An exciton in a spherical nanocrystal

An electron (1) and a hole (2) have the mass ratio m₂/m₁ = 1.5. In excitonic units, without image forces, H = −0.3∇₁² − 0.2∇₂² − 1/r₁₂, in the continuum ball r < 1.5, with ψ = 0 at its wall. Enclose E, the lowest L = 0 level.

Bounds are rounded outwards (lower ones, floors and orbital energies down, and upper ones and Ritz values up). Gaps and differences come from the printed numbers.

With T₁ and T₂ the kinetic terms, 0.3T₁ + 0.3T₂ − 1/r₁₂ is hydrogen-like with 1/μ = 0.3, so it's at least −μ/2 ≥ −1.667. The rest, with 0.7T₁ and 0.7T₂, has independent particles. Their orbitals, bounded by local energies and named as in hydrogen, put floors under the first levels. The last column is an estimate from above, from the largest basis below.
level | orbitals | their energies | floor | Ritz value
1 | 1s 1s | 0.921, 0.614 | −0.132 | 0.827
2 | 2p 2p | 1.884, 1.256 | 1.473 | 3.079
3 | 1s 2s | 0.921, 2.456 | 1.710 | 3.560
4 | 2s 1s | 3.684, 0.614 | 2.631 | 4.900
5 | 3d 3d | 3.100, 2.066 | 3.499 | 6.068
Given a floor ρ under level 2, Temple's inequality is E ≥ ⟨H⟩ − variance/(ρ − ⟨H⟩) for ⟨H⟩ < ρ. Lehmann's method optimizes it, and can use any later floor that exceeds the previous level's Ritz value, as at level 2.

Let x₁, x₂ and x₁₂ be the distances in units of the radius. Trial functions are (1 − x₁)(1 − x₂) times a polynomial Q in them.
Q = 1 has, in the unit ball, ⟨−½∇₁²⟩ = 5, ⟨−½∇₂²⟩ = 5 and ⟨1/x₁₂⟩ = 25/14. In H these count 4/15, 8/45 and −2/3 times. So ⟨H⟩ ≈ 1.3333 + 0.8889 − 1.1905, and E ≤ 1.032. With variance 1.290, Temple subtracts 1.290/0.4413: E ≥ −1.90, which is weaker than level 1's floor.
Q = 4 + x₁ + x₂ − 3x₁₂ has ⟨−½∇₁²⟩ = 14465/2734, ⟨−½∇₂²⟩ = 14465/2734 and ⟨1/x₁₂⟩ = 9148/4101. So ⟨H⟩ ≈ 1.4109 + 0.9406 − 1.4871, and E ≤ 0.865. With variance 0.5351, Temple subtracts 0.5351/0.6086: E ≥ −0.015.
Q = −10 − 10x₁ − 8x₂ + 15x₁₂ + 4x₁² + 3x₁x₂ + 5x₂² + 3x₁x₁₂ − 6x₁₂² has ⟨−½∇₁²⟩ ≈ 5.39348, ⟨−½∇₂²⟩ ≈ 5.45023 and ⟨1/x₁₂⟩ ≈ 2.36541. So ⟨H⟩ ≈ 1.4383 + 0.9689 − 1.5769, and E ≤ 0.831. With variance 0.1002, Temple subtracts 0.1002/0.6427: E ≥ 0.674.

All Q up to a given degree, with gaps relative to ⟨1/r₁₂⟩ ≈ 1.58:
degree | functions | level whose floor is used | Lehmann lower | Ritz upper | relative gap | seconds, given the integrals
0 | 1 | 2 | −1.9 | 1.04 | 1.9 | 0.007
1 | 4 | 2 | 0.07 | 0.863 | 0.50 | 0.008
2 | 10 | 2 | 0.71 | 0.8298 | 0.076 | 0.006
3 | 20 | 2 | 0.810 | 0.82663 | 0.011 | 0.007
4 | 35 | 2 | 0.8243 | 0.826350 | 0.0013 | 0.008
5 | 56 | 2 | 0.82597 | 0.826326 | 2.3e-4 | 0.009
7 | 120 | 2 | 0.826283 | 0.8263220 | 2.5e-5 | 0.02
9 | 220 | 2 | 0.8263148 | 0.8263218 | 4.4e-6 | 0.04
The first of these printed bounds to beat the floor −0.132 is at degree 1.

At degree 5, keeping only some powers of x₁₂, with the best Ritz value standing for E:
powers | functions | Lehmann | Ritz | E − Lehmann | Ritz − E
0 only | 21 | −0.5 | 0.97 | 1.3 | 0.14
0, 2, 4 | 34 | −0.3 | 0.856 | 1.1 | 0.030
0, 1 | 36 | 0.46 | 0.841 | 0.37 | 0.015

The best function's kinetic energies are 1.438 and 0.9719 (uncertified). First-order theory gives π²/4.5 − 1.78607/1.5 ≈ 1.003, which misses a correlation energy of 0.18. As the radius varies:
radius | lower | upper
0.9 | 3.94702 | 3.94703
1.2 | 1.77022 | 1.77024
1.5 | 0.82631 | 0.82633
1.8 | 0.34639 | 0.34642